Quantum Max Cut on a ring of 15 with second-neighbour bonds, with weights

On 15 qubits, hᵢⱼ = (1 − SWAPᵢⱼ)/2 projects on a singlet. Bound the top eigenvalue λ of Σ w hᵢⱼ over the 30 edges:
w = 2 on 1–2, 1–15, 2–3, 3–4, 4–5, 5–6, 6–7, 7–8, 8–9, 9–10, 10–11, 11–12, 12–13, 13–14, 14–15
w = 1 on 1–3, 1–14, 2–4, 2–15, 3–5, 4–6, 5–7, 6–8, 7–9, 8–10, 9–11, 10–12, 11–13, 12–14, 13–15

Bounds are rounded outwards (lower ones down, upper ones up). Percentages come from the printed bounds, and the share of λ that the matching achieves is rounded down.

Any state's score bounds λ from below. A maximum cut, {1,3,4,6,7,9,10,12,13,15} | {2,5,8,11,14}, misses 1–3, 1–15, 3–4, 4–6, 6–7, 7–9, 9–10, 10–12, 12–13, 13–15, and scores 30/2 as a product state. Singlets on the matching 1–2, 4–5, 6–7, 8–9, 10–11, 12–13, 14–15 leave 1/4 on the other edges, and score 14 + 31/4 = 21.75.

From above, a star of d edges has Σh ≤ (d+1)/2, so the positive parts of 2⟨h⟩ − 1 form a fractional matching. Its dual, yᵢ + yⱼ ≥ w with y = 1 on every vertex, gives λ ≤ (45 + 15)/2 = 30.

Squares of Hermitian operators are nonnegative, and expand by h² = h and {hᵢⱼ, hᵢₖ} = (hᵢⱼ + hᵢₖ − hⱼₖ)/2. Images are under the 30 symmetries generated by (2 15)(3 14)(4 13)(5 12)(6 11)(7 10)(8 9) and (1 2 3 4 5 6 7 8 9 10 11 12 13 14 15).
  (3 − 2(h₁,₂ + h₁,₃ + h₂,₃))² = 9 − 6(h₁,₂ + h₁,₃ + h₂,₃), weight 1, 15 images
The weighted sum is ≥ 0, with constant 15×9 = 135. Each coefficient of −h should reach 6w:
  15 edges like 1–2: 2×6 = 12
  15 edges like 1–3: 6
So λ ≤ 135/6 = 22.5.

Diagonalization certifies 22.2459 ≤ λ ≤ 22.2460. Measured from the lower end, the stars are 35% off and these squares 1.1%. At level k of a hierarchy, a semidefinite program finds the best sum of squares of degree-k polynomials in Paulis or swaps:
  Pauli level 1 (7 moments): λ ≤ 28.1251, 26% off
  swap level 1 (175 moments): λ ≤ 22.5001, 1.1% off
  Pauli level 2 (175 moments, 0.2 s): λ ≤ 22.4527, 0.93% off

Uncertified ⟨h⟩ at swap level 1 (in brackets, one of several top eigenstates, symmetrized), for one edge of each symmetry class: 0.62 (0.65) on 1–2, 0.25 (0.18) on 1–3.

Total spin 15/2 scores 0. For each lower total spin S, the top eigenvalue, and its bound from swap level 1 with ⟨hS²⟩ = S(S+1)⟨h⟩ imposed:
  S = 13/2, irrep [14,1], dimension 15 − 1 = 14: 4.5; bound 5.191
  S = 11/2, irrep [13,2], dimension 105 − 15 = 90: 8.845; bound 10.147
  S = 9/2, irrep [12,3], dimension 455 − 105 = 350: 12.842; bound 14.542
  S = 7/2, irrep [11,4], dimension 1365 − 455 = 910: 16.653; bound 18.057
  S = 5/2, irrep [10,5], dimension 3003 − 1365 = 1638: 19.629; bound 20.690
  S = 3/2, irrep [9,6], dimension 5005 − 3003 = 2002: 21.358; bound 22.501
  S = 1/2, irrep [8,7], dimension 6435 − 5005 = 1430: 22.246; bound 22.501
Only S = 1/2 and 3/2 have bounds reaching λ.

By the printed squares alone, the matching achieves 21.75/22.5 ≥ 96.6% of λ.